What an optimal P, Q and G certificate looks like: nitrosamine with its H4–N1–N2–O dihedral at 120°, in cc-pVDZ

Nitrosamine (H₂N₂O, SMILES NN=O, with its heavy atoms numbered from the left), turned about its N1–N2 bond so that the dihedral H4–N1–N2–O is 120° (from 0°). Its nuclei are fixed at these points, in Å:
N1 0.224 0.271 −0.959
N2 0.325 −0.337 0.193
O −0.524 −0.068 1.023
H4 0.962 0.877 −1.324
H5 −0.617 0.127 −1.493
We keep 18 electrons in 49 localized RHF/cc-pVDZ orbitals, and freeze 6 core electrons. Filled in Hartree–Fock: 1 = p(N1), 2 = σ(N1–N2), 3 = σ(N1–H4), 4 = σ(N1–H5), 5 = sp(N2), 6 = σ(N2–O), 7 = π(N2–O), 8 = sp(O), 9 = p(O). Empty: 10 = σ*(N1–N2), 11 = σ*(N1–H4), 12 = σ*(N1–H5), 13 = σ*(N2–O), 14 = π*(N2–O). Outer (empty, and beyond the valence shells): 15–23 = s, px, py, pz, dxy, dyz, dz², dxz, dx²−y² on N1; 24–32 = s, px, py, pz, dxy, dyz, dz², dxz, dx²−y² on N2; 33–41 = s, px, py, pz, dxy, dyz, dz², dxz, dx²−y² on O; 42–45 = s, px, py, pz on H4; 46–49 = s, px, py, pz on H5.

H is the Hamiltonian in these orbitals, defined by its integrals rounded to doubles, and E₀ is its lowest singlet energy, in this finite basis and not the continuum. Energies are in millihartree, measured from the Hartree–Fock energy, rounded to −184.80370 hartree. Hartree–Fock means the solution that our iterations reach, which need not be the lowest. Bounds are proved, rounding errors included, and other numbers are only computed. The bounds are rounded outwards, and the windows between them come from the printed numbers. A solve can stop short of its optimum, usually by under 0.1 millihartree, so two solves of the same program can differ slightly.

A lower bound L comes from a semidefinite program that writes H − L as a sum of squares, plus terms that vanish at this electron number and spin. The P, Q and G conditions supply the squares O†O in which O is a sum of terms a_p a_q (P), of terms a†_p a†_q (Q), or of terms a†_p a_q and a constant (G).

An upper bound comes from a trial state, for which we try two or more choices of orbitals and starting point, suggested by a rough solve of a larger program that also has squares of cubic operators, and keep the most promising. Apart from the bound, we compute the state's second-order perturbation correction, from a random sample of its terms if there are too many to sum.

A selected-CI trial state of about 1.3 million determinants in localized orbitals gives E₀ ≤ −523.1, and second-order perturbation theory would lower its energy by 24.4. P, Q and G give E₀ ≥ −732.4, so the window between the bounds is 209.3 wide.

Each condition splits into blocks by the spin of O. Singlet P has the terms b(p,q) = (a_p↑ a_q↓ + a_q↑ a_p↓)/√2 and b(p,p) = a_p↑ a_p↓, and singlet Q has their adjoints. Singlet G has e(p,q) = (a†_p↑ a_q↑ + a†_p↓ a_q↓)/√2. For a triplet block we show one spin component, which carries the weight of all three. Every term of G has its Hartree–Fock mean subtracted. A block's weight is the sum of its squared coefficients, its rank counts its orthogonal squares that weigh over 1 millihartree, and its slack is the mean of its squares in the trial state. The slacks add up to the window, apart from rounding. A spin multiplet of squares counts once in the rank, and in full in the weight.
block | rank | weight | slack
singlet P | 812 | 78000 | 31.11
triplet P | 662 | 160000 | 23.71
singlet Q | 27 | 2500 | 10.46
triplet Q | 4 | 290 | 1.54
singlet G | 362 | 100000 | 107.88
triplet G | 214 | 50000 | 34.41

Let Z be a block's Gram matrix, so that its squares sum to Σ Z_AB A†B over its terms A and B. A term's weight is Z_AA. Completing the square on A splits off Z_AA O†O, with O = Σ_B (Z_AB/Z_AA) B. The bound is tight only if O nearly annihilates the ground state. If Hartree–Fock dominates that state, O is built mostly of terms that annihilate Hartree–Fock, and uses the other terms X to cancel what correlation leaves. If X is nearly orthogonal to the rest of those, its best coefficient is about −Σ_B c_B ⟨X†B⟩/⟨X†X⟩, where the c_B are the coefficients of the terms that annihilate Hartree–Fock. Below, means are in the trial state, in thousandths.

Singlet P. Here are some of its heaviest terms.
term | orbitals | weight
b(43,43) | outer px(H4) | 510
b(47,47) | outer px(H5) | 510
b(45,45) | outer pz(H4) | 500
b(49,49) | outer pz(H5) | 480
b(40,40) | outer dxz(O) | 480
b(39,39) | outer dz²(O) | 470
b(44,44) | outer py(H4) | 460
b(38,38) | outer dyz(O) | 450

Complete the square on b(43,43). The largest term of O that doesn't annihilate Hartree–Fock is X = b(3,3), for σ(N1–H4), with ⟨X†X⟩ = 979. The largest that do are these.
term B | orbitals | coefficient | ⟨B†B⟩ | ⟨X†B⟩
b(43,43) | outer px(H4) | 1.00 | 0.17 | −12
b(11,11) | σ*(N1–H4) | 0.23 | 5.9 | −71
b(42,11) | outer s(H4) and σ*(N1–H4) | 0.23 | 0.24 | −14
b(43,11) | outer px(H4) and σ*(N1–H4) | −0.19 | 0.045 | −1
b(45,45) | outer pz(H4) | 0.18 | 0.24 | −14
b(44,44) | outer py(H4) | 0.16 | 0.22 | −13
These suggest −(−1.00·12 − 0.23·71 − 0.23·14 + 0.19·1 − 0.18·14 − 0.16·13)/979 = 0.037 for the coefficient of X, and the certificate has 0.056.
With only the terms that annihilate Hartree–Fock, ⟨O†O⟩ would be 1.9. With all its terms it is 0.29.

Complete the square on b(38,38). The largest term of O that doesn't annihilate Hartree–Fock is X = b(8,8), for sp(O), with ⟨X†X⟩ = 983. The largest that do are these.
term B | orbitals | coefficient | ⟨B†B⟩ | ⟨X†B⟩
b(38,38) | outer dyz(O) | 1.00 | 0.42 | −10
b(39,39) | outer dz²(O) | 0.76 | 0.43 | −11
b(41,39) | outer dx²−y²(O) and outer dz²(O) | 0.48 | 0.14 | 1
b(37,37) | outer dxy(O) | 0.36 | 0.40 | −10
b(40,40) | outer dxz(O) | 0.36 | 0.38 | −11
These suggest −(−1.00·10 − 0.76·11 + 0.48·1 − 0.36·10 − 0.36·11)/983 = 0.026 for the coefficient of X, and the certificate has 0.092.
With only the terms that annihilate Hartree–Fock, ⟨O†O⟩ would be 5.4. With all its terms it is 5.0.

Triplet P. Here are some of its heaviest terms.
term | orbitals | weight
a47↑ a4↑ | outer px(H5) and σ(N1–H5) | 2200
a43↑ a3↑ | outer px(H4) and σ(N1–H4) | 2000
a44↑ a3↑ | outer py(H4) and σ(N1–H4) | 1800
a49↑ a4↑ | outer pz(H5) and σ(N1–H5) | 1800
a45↑ a3↑ | outer pz(H4) and σ(N1–H4) | 1600
a48↑ a4↑ | outer py(H5) and σ(N1–H5) | 1500
a38↑ a9↑ | outer dyz(O) and p(O) | 1500
a39↑ a9↑ | outer dz²(O) and p(O) | 1400

Complete the square on a47↑ a4↑. Its largest terms are these.
term B | orbitals | coefficient | ⟨B†B⟩
a47↑ a4↑ | outer px(H5) and σ(N1–H5) | 1.00 | 0.10
a49↑ a4↑ | outer pz(H5) and σ(N1–H5) | 0.19 | 0.15
a47↑ a2↑ | outer px(H5) and σ(N1–N2) | −0.14 | 0.42
a12↑ a4↑ | σ*(N1–H5) and σ(N1–H5) | −0.11 | 2.3
a22↑ a4↑ | outer dxz(N1) and σ(N1–H5) | −0.10 | 1.1
With only the terms that annihilate Hartree–Fock, ⟨O†O⟩ would be 0.03. With all its terms it is 0.03.

Complete the square on a48↑ a4↑. Its largest terms are these.
term B | orbitals | coefficient | ⟨B†B⟩
a48↑ a4↑ | outer py(H5) and σ(N1–H5) | 1.00 | 0.28
a48↑ a2↑ | outer py(H5) and σ(N1–N2) | −0.15 | 0.72
a48↑ a12↑ | outer py(H5) and σ*(N1–H5) | −0.13 | 0.075
a46↑ a1↑ | outer s(H5) and p(N1) | −0.13 | 0.79
a12↑ a1↑ | σ*(N1–H5) and p(N1) | −0.12 | 9.0
With only the terms that annihilate Hartree–Fock, ⟨O†O⟩ would be 0.06. With all its terms it is 0.06.

Singlet Q. Here are some of its heaviest terms.
term | orbitals | weight
b(6,6)† | σ(N2–O) | 250
b(3,3)† | σ(N1–H4) | 210
b(4,4)† | σ(N1–H5) | 210
b(8,8)† | sp(O) | 200
b(5,5)† | sp(N2) | 140
b(7,6)† | π(N2–O) and σ(N2–O) | 120
b(1,1)† | p(N1) | 110
b(7,7)† | π(N2–O) | 100

Complete the square on b(6,6)†. The largest term of O that doesn't annihilate Hartree–Fock is X = b(13,13)†, for σ*(N2–O), with ⟨X†X⟩ = 972. The largest that do are these.
term B | orbitals | coefficient | ⟨B†B⟩ | ⟨X†B⟩
b(6,6)† | σ(N2–O) | 1.00 | 5.1 | −57
b(7,7)† | π(N2–O) | 0.16 | 29.4 | −15
b(9,9)† | p(O) | 0.15 | 4.6 | −16
b(8,8)† | sp(O) | 0.09 | 4.2 | −17
b(8,6)† | sp(O) and σ(N2–O) | 0.07 | 1.4 | 16
b(5,5)† | sp(N2) | 0.06 | 9.9 | −19
b(9,5)† | p(O) and sp(N2) | 0.05 | 0.91 | 2
b(9,2)† | p(O) and σ(N1–N2) | −0.05 | 0.41 | 1
These suggest −(−1.00·57 − 0.16·15 − 0.15·16 − 0.09·17 + 0.07·16 − 0.06·19 + 0.05·2 − 0.05·1)/972 = 0.065 for the coefficient of X, and the certificate has 0.089.
With only the terms that annihilate Hartree–Fock, ⟨O†O⟩ would be 8.6. With all its terms it is 3.8.

Triplet Q. Here are some of its heaviest terms.
term | orbitals | weight
a†14↑ a†7↑ | π*(N2–O) and π(N2–O) | 130
a†13↑ a†6↑ | σ*(N2–O) and σ(N2–O) | 51
a†10↑ a†2↑ | σ*(N1–N2) and σ(N1–N2) | 22
a†9↑ a†7↑ | p(O) and π(N2–O) | 16

Complete the square on a†14↑ a†7↑. The largest term of O that doesn't annihilate Hartree–Fock is X = a†35↑ a†14↑, for outer py(O) and π*(N2–O), with ⟨X†X⟩ = 945. The largest that do are these.
term B | orbitals | coefficient | ⟨B†B⟩ | ⟨X†B⟩
a†14↑ a†7↑ | π*(N2–O) and π(N2–O) | 1.00 | 9.7 | −13
a†13↑ a†6↑ | σ*(N2–O) and σ(N2–O) | 0.63 | 5.3 | 0
a†10↑ a†2↑ | σ*(N1–N2) and σ(N1–N2) | −0.41 | 6.6 | 0
a†14↑ a†6↑ | π*(N2–O) and σ(N2–O) | −0.19 | 13.0 | 1
a†10↑ a†9↑ | σ*(N1–N2) and p(O) | 0.12 | 11.7 | 0
a†10↑ a†6↑ | σ*(N1–N2) and σ(N2–O) | −0.12 | 15.0 | 0
a†13↑ a†7↑ | σ*(N2–O) and π(N2–O) | −0.11 | 42.9 | 0
a†14↑ a†1↑ | π*(N2–O) and p(N1) | 0.11 | 13.7 | 2
These suggest −(−1.00·13 − 0.19·1 + 0.11·2)/945 = 0.014 for the coefficient of X, and the certificate has 0.013.
With only the terms that annihilate Hartree–Fock, ⟨O†O⟩ would be 10.7. With all its terms it is 10.4.

Singlet G. Here are some of its heaviest terms.
term | orbitals | weight
e(4,47) | outer px(H5) → σ(N1–H5) | 1300
e(3,43) | outer px(H4) → σ(N1–H4) | 1100
e(3,44) | outer py(H4) → σ(N1–H4) | 1000
e(4,49) | outer pz(H5) → σ(N1–H5) | 1000
e(3,45) | outer pz(H4) → σ(N1–H4) | 900
e(4,48) | outer py(H5) → σ(N1–H5) | 890
e(8,33) | outer s(O) → sp(O) | 810
e(9,38) | outer dyz(O) → p(O) | 800

Complete the square on e(4,47). The largest term of O that doesn't annihilate Hartree–Fock is X = e(12,4), for σ(N1–H5) → σ*(N1–H5), with ⟨X†X⟩ = 985. The largest that do are these.
term B | orbitals | coefficient | ⟨B†B⟩ | ⟨X†B⟩
e(4,47) | outer px(H5) → σ(N1–H5) | 1.00 | 0.40 | 1
e(4,49) | outer pz(H5) → σ(N1–H5) | 0.17 | 0.48 | 1
e(4,46) | outer s(H5) → σ(N1–H5) | −0.15 | 0.81 | −10
e(4,12) | σ*(N1–H5) → σ(N1–H5) | −0.15 | 10.2 | −69
e(2,47) | outer px(H5) → σ(N1–N2) | −0.11 | 0.025 | 0
e(46,47) | outer px(H5) → outer s(H5) | −0.10 | 0.46 | 0
These suggest −(1.00·1 + 0.17·1 + 0.15·10 + 0.15·69)/985 = −0.013 for the coefficient of X, and the certificate has −0.025.
With only the terms that annihilate Hartree–Fock, ⟨O†O⟩ would be 1.8. With all its terms it is 0.31.

Complete the square on e(3,43). The largest term of O that doesn't annihilate Hartree–Fock is X = e(11,3), for σ(N1–H4) → σ*(N1–H4), with ⟨X†X⟩ = 985. The largest that do are these.
term B | orbitals | coefficient | ⟨B†B⟩ | ⟨X†B⟩
e(3,43) | outer px(H4) → σ(N1–H4) | 1.00 | 0.42 | −1
e(3,44) | outer py(H4) → σ(N1–H4) | 0.19 | 0.45 | −1
e(3,11) | σ*(N1–H4) → σ(N1–H4) | 0.14 | 10.3 | −71
e(3,42) | outer s(H4) → σ(N1–H4) | 0.14 | 0.75 | −10
e(2,43) | outer px(H4) → σ(N1–N2) | −0.13 | 0.042 | 2
e(42,43) | outer px(H4) → outer s(H4) | −0.10 | 0.49 | 0
e(3,45) | outer pz(H4) → σ(N1–H4) | −0.10 | 0.48 | 1
e(7,43) | outer px(H4) → π(N2–O) | −0.09 | 0.028 | 0
These suggest −(−1.00·1 − 0.19·1 − 0.14·71 − 0.14·10 − 0.13·2 − 0.10·1)/985 = 0.013 for the coefficient of X, and the certificate has 0.025.
With only the terms that annihilate Hartree–Fock, ⟨O†O⟩ would be 1.8. With all its terms it is 0.34.

Triplet G. Here are some of its heaviest terms.
term | orbitals | weight
a†4↓ a47↑ | outer px(H5) → σ(N1–H5) | 1000
a†3↓ a43↑ | outer px(H4) → σ(N1–H4) | 950
a†4↓ a49↑ | outer pz(H5) → σ(N1–H5) | 920
a†3↓ a45↑ | outer pz(H4) → σ(N1–H4) | 850
a†4↓ a48↑ | outer py(H5) → σ(N1–H5) | 780
a†9↓ a38↑ | outer dyz(O) → p(O) | 510
a†9↓ a39↑ | outer dz²(O) → p(O) | 490
a†9↓ a41↑ | outer dx²−y²(O) → p(O) | 470

Complete the square on a†4↓ a47↑. The largest term of O that doesn't annihilate Hartree–Fock is X = a†47↓ a4↑, for σ(N1–H5) → outer px(H5), with ⟨X†X⟩ = 985. The largest that do are these.
term B | orbitals | coefficient | ⟨B†B⟩ | ⟨X†B⟩
a†4↓ a47↑ | outer px(H5) → σ(N1–H5) | 1.00 | 0.27 | 11
a†4↓ a49↑ | outer pz(H5) → σ(N1–H5) | 0.20 | 0.38 | −2
a†2↓ a47↑ | outer px(H5) → σ(N1–N2) | −0.14 | 0.017 | −1
a†3↓ a22↑ | outer dxz(N1) → σ(N1–H4) | 0.10 | 0.28 | 0
a†12↓ a47↑ | outer px(H5) → σ*(N1–H5) | 0.09 | 0.40 | 0
a†4↓ a18↑ | outer pz(N1) → σ(N1–H5) | 0.09 | 0.34 | −1
These suggest −(1.00·11 − 0.20·2 + 0.14·1 − 0.09·1)/985 = −0.011 for the coefficient of X, and the certificate has −0.015.
With only the terms that annihilate Hartree–Fock, ⟨O†O⟩ would be 0.32. With all its terms it is 0.10.

Complete the square on a†9↓ a41↑. The largest term of O that doesn't annihilate Hartree–Fock is X = a†14↓ a8↑, for sp(O) → π*(N2–O), with ⟨X†X⟩ = 941. The largest that do are these.
term B | orbitals | coefficient | ⟨B†B⟩ | ⟨X†B⟩
a†9↓ a41↑ | outer dx²−y²(O) → p(O) | 1.00 | 0.39 | −5
a†7↓ a37↑ | outer dxy(O) → π(N2–O) | 0.69 | 0.26 | −5
a†9↓ a38↑ | outer dyz(O) → p(O) | 0.41 | 0.44 | −2
a†9↓ a40↑ | outer dxz(O) → p(O) | 0.35 | 0.36 | −4
a†7↓ a39↑ | outer dz²(O) → π(N2–O) | −0.35 | 0.24 | 2
a†7↓ a38↑ | outer dyz(O) → π(N2–O) | 0.33 | 0.24 | −4
a†6↓ a41↑ | outer dx²−y²(O) → σ(N2–O) | 0.27 | 0.17 | −1
a†6↓ a38↑ | outer dyz(O) → σ(N2–O) | −0.27 | 0.17 | 1
These suggest −(−1.00·5 − 0.69·5 − 0.41·2 − 0.35·4 − 0.35·2 − 0.33·4 − 0.27·1 − 0.27·1)/941 = 0.014 for the coefficient of X, and the certificate has 0.057.
With only the terms that annihilate Hartree–Fock, ⟨O†O⟩ would be 2.2. With all its terms it is 2.1.